Certified bond orders and spin correlations of an acyclic C₁₂H₁₄ hydrocarbon in the extended Hubbard model

The molecule is C₁₂H₁₄, with the SMILES C=CC(=C)C=CC=C(C=C)C=C. Its 12 carbons, numbered in that order, have one π orbital each, and the 11 bonds are 1–2–3–4, 5–6–7–8–9–10, 11–12, 3–5 and 8–11. The Hamiltonian is H = −t Σ hᵢⱼ + U Σ nᵢ↑nᵢ↓ + V Σ (nᵢ − 1)(nⱼ − 1), where hᵢⱼ = Σσ (c†ᵢσ cⱼσ + h.c.) hops along a bond. Here t = 1, U = 3 and V = 1 on the bonds, so energies are in units of t.

Consider the lowest state of this finite lattice model with 12 π electrons and total spin S = Sᶻ = 0, or the equal mixture if there are several. We bound its expectation values of 11 local operators X, such as h₁₂, n₄↑n₄↓ and S₁·S₂. A bond's order is ⟨hᵢⱼ⟩/2.

Bounds are rounded outwards (lower ones down, upper ones up, after a tiny safety margin that can shift even round values). Ratios and percentages come from the printed numbers.

The Hückel levels are ±2.082, ±1.886, ±1.233, ±1, ±0.712 and ±0.290, so 12 free electrons close a shell below a gap of 0.580. Atom by atom, the frontier orbitals are (0.15, 0.04, −0.14, −0.47, 0.39, 0.25, −0.32, −0.34, 0.11, 0.37, 0.11, 0.37) at −0.290 and (0.15, −0.04, −0.14, 0.47, −0.39, 0.25, 0.32, −0.34, −0.11, 0.37, −0.11, 0.37) at 0.290. A Lanczos vector of spin 0 over 853,776 determinants shows that the lowest singlet has ⟨H⟩ ≤ −9.2962, against −8.2712 for the best determinant found, a correlation energy of 1.0250. So that singlet's ⟨X⟩ lies between the least and greatest values over all moments that obey its ceiling on ⟨H⟩, make ⟨A†B⟩ a positive semidefinite matrix, and have ⟨A†Z⟩ = 0 for Z = Σnᵢ − 12 and the total Sᶻ and S⁺. They are also invariant under spin rotations, particle–hole conjugation and the symmetry (9↔11, 10↔12). A and B run over 1, cᵢσ, nᵢ, nᵢ↑nᵢ↓, cᵢ↑cᵢ↓ and the spins Sᵢ and the families below, together with adjoints, spin-rotated images and i ↔ j.

level | added | moments | ⟨H⟩ ≥ | room under the ceiling | room/correlation energy | seconds for all X
1 | nᵢ↓cᵢ↑ on the 12 atoms | 296 | −11.6683 | 2.3721 | 231% | 3.5
2 | c†ᵢσ cⱼσ′ and cᵢσ cⱼσ′ on the 11 bonds | 576 | −9.8210 | 0.5248 | 51% | 11
3 | Sᶻᵢcⱼ↑ + S⁻ᵢcⱼ↓ on the 11 bonds; nᵢcⱼ↑ on the 11 bonds; c†ⱼ↓cᵢ↑cᵢ↓ on the 11 bonds | 1545 | −9.5061 | 0.2099 | 20% | 79
4 | stationarity conditions, ⟨[H, A†B]⟩ = 0, true of any eigenstate, for A and B of the form cᵢ↑ or nᵢ↓cᵢ↑ | 1599 | −9.4880 | 0.1918 | 19% | 77

Each end of each interval on ⟨X⟩ has its own verified certificate.

X | free electrons | level 1 | level 2 | level 3 | level 4 | symmetry-averaged trial state
h₁₂ | 1.825 | [−1.06, 2.01] | [0.60, 2.00] | [1.056, 1.945] | [1.265, 1.763] | 1.670
h₂₃ | 0.803 | [−1.16, 2.00] | [−0.09, 1.61] | [0.182, 1.282] | [0.388, 1.091] | 0.698
h₃₄ | 1.570 | [−1.17, 2.01] | [0.34, 1.93] | [0.732, 1.817] | [0.896, 1.684] | 1.486
h₃₅ | 0.918 | [−1.18, 2.01] | [0.03, 1.73] | [0.309, 1.458] | [0.442, 1.304] | 0.797
h₅₆ | 1.506 | [−1.18, 2.01] | [0.38, 1.92] | [0.735, 1.780] | [0.862, 1.675] | 1.446
h₁₂ − h₂₃ | 1.022 | [−2.52, 2.77] | [−0.75, 1.98] | [−0.085, 1.675] | [0.222, 1.349] | 0.972
n₃↑n₃↓ | 0.250 | [0.00, 0.50] | [0.05, 0.36] | [0.099, 0.283] | [0.154, 0.235] | 0.183
n₄↑n₄↓ | 0.250 | [−0.01, 0.51] | [0.00, 0.33] | [0.032, 0.240] | [0.066, 0.197] | 0.132
S₁·S₂ | −0.312 | [−0.76, 0.76] | [−0.69, −0.06] | [−0.619, −0.246] | [−0.511, −0.305] | −0.469
S₂·S₃ | −0.060 | [−0.73, 0.73] | [−0.50, 0.23] | [−0.322, 0.080] | [−0.271, 0.063] | −0.088
S₄·S₅ | 0.000 | [−0.75, 0.75] | [−0.45, 0.53] | [−0.302, 0.413] | [−0.270, 0.376] | 0.066

Level 3 proves that the interaction lowers ⟨n₄↑n₄↓⟩. Level 4 proves that bond 1–2 has a higher order than 2–3 and that the interaction lowers ⟨n₃↑n₃↓⟩. No level proves that the interaction lowers ⟨S₁·S₂⟩ or that the spins on atoms 4 and 5 are ferromagnetically correlated, as in the trial state. Subtracting level 4's intervals of h₁₂ and h₂₃ would give [0.174, 1.375], 1.07 times as wide as bounding the difference itself. Stationarity narrows the intervals by 10% for S₄·S₅ up to 56% for n₃↑n₃↓.

A worse trial state raises the ceiling. At level 3 the interval for h₂₃ then grows like this:

ceiling raised by | room | interval | width/√room
0 | 0.2099 | [0.182, 1.282] | 2.4
0.2 | 0.4099 | [−0.038, 1.483] | 2.4
0.6 | 0.8099 | [−0.356, 1.728] | 2.3
3 | 3.2099 | [−1.431, 2.001] | 1.9

From the first row to the third, the width goes as the room to the power 0.47, near the ½ expected if the least energy at fixed ⟨X⟩ is quadratic in ⟨X⟩.